The vorticity at which a superconducting disc nucleates in a non-uniform field

The linearized Ginzburg–Landau operator H = (−i∇ − A)² − 6r² acts on the continuum disc r < 1, with ∂ψ/∂r = −½ψ at r = 1. The field is B = −2 + 4r², so A_φ = −r + r³. Which angular factor e^(imφ) has the lowest level E, and what is E?

Bounds are rounded outwards (lower ones down, upper ones up). Gaps come from the printed numbers.

The enclosed flux is Φ = −r² + r⁴ quanta, and sector m has the potential (m − Φ)²/r² − 6r². Since −0.25 ≤ Φ ≤ 0, any m < −1 or m > 0 has a higher potential everywhere than the nearer of those two, and can't be lowest. Put x = r² and write the radial function as r^|m| f(x). For f > 0 obeying the boundary conditions, a sector's lowest level lies within the range of Hf/f (Barta). When its numerator and denominator are expanded in x^j(1 − x)^(n − j), with n the larger degree, Hf/f is a weighted mean of the ratios of their coefficients. Numerical solutions suggest separating the sectors at −0.6.

m = 0: Hf = −4x f″ − 4f′ − (5x + 2x² − x³)f, with f′(1) = −(1/4)f(1).
  f = 3 + 3x − 2x², f′ = 3 − 4x,
  Hf/f = (−12 + 17x − 21x² + 7x³ + 7x⁴ − 2x⁵)/(3 + 3x − 2x²).
The ratios are −12/3 ≈ −4.00, −43/18 ≈ −2.39, −73/40 ≈ −1.83, −74/42 ≈ −1.76, −34/21 ≈ −1.62, −4/4 ≈ −1.00, all below −0.6.

m = −1: Hf = −4x f″ − 8f′ − (2 + 3x + 2x² − x³)f, with f′(1) = −(3/4)f(1).
  f = 7 − 3x, f′ = −3,
  Hf/f = (10 − 15x − 5x² + 13x³ − 3x⁴)/(7 − 3x).
The ratios are 10/7 ≈ 1.43, 25/25 ≈ 1.00, 10/33 ≈ 0.30, −2/19 ≈ −0.11, 0/4 ≈ 0.00, all above −0.6.

So the ground state has m = 0. Polynomials fitted to flatten Hf/f about the numerical energies, checked exactly, for it and for m = −1, which lies about 2.36 higher:
degree | E ≥ | E ≤ | m = −1 level ≥ | ≤ | E's gap/splitting | seconds
3 | −2.08 | −1.87 | 0.33 | 0.44 | 0.089 | 0.01
4 | −1.984 | −1.972 | 0.380 | 0.391 | 0.0051 | 0.02
6 | −1.97828 | −1.97813 | 0.385472 | 0.385523 | 6.4e-5 | 0.02
8 | −1.97820630 | −1.97820529 | 0.38549742 | 0.38549778 | 4.3e-7 | 0.03

The candidate sectors' lowest levels are about 0.385 (m = −1) and −1.978 (m = 0).

The lowest sector as B is scaled:
factor | m | lower | upper
0.3 | 0 | −2.0540 | −2.0539
0.55 | 0 | −2.0363 | −2.0362
0.85 | 0 | −2.0013 | −2.0012
1 | 0 | −1.9783 | −1.9782
1.1 | 0 | −1.9608 | −1.9607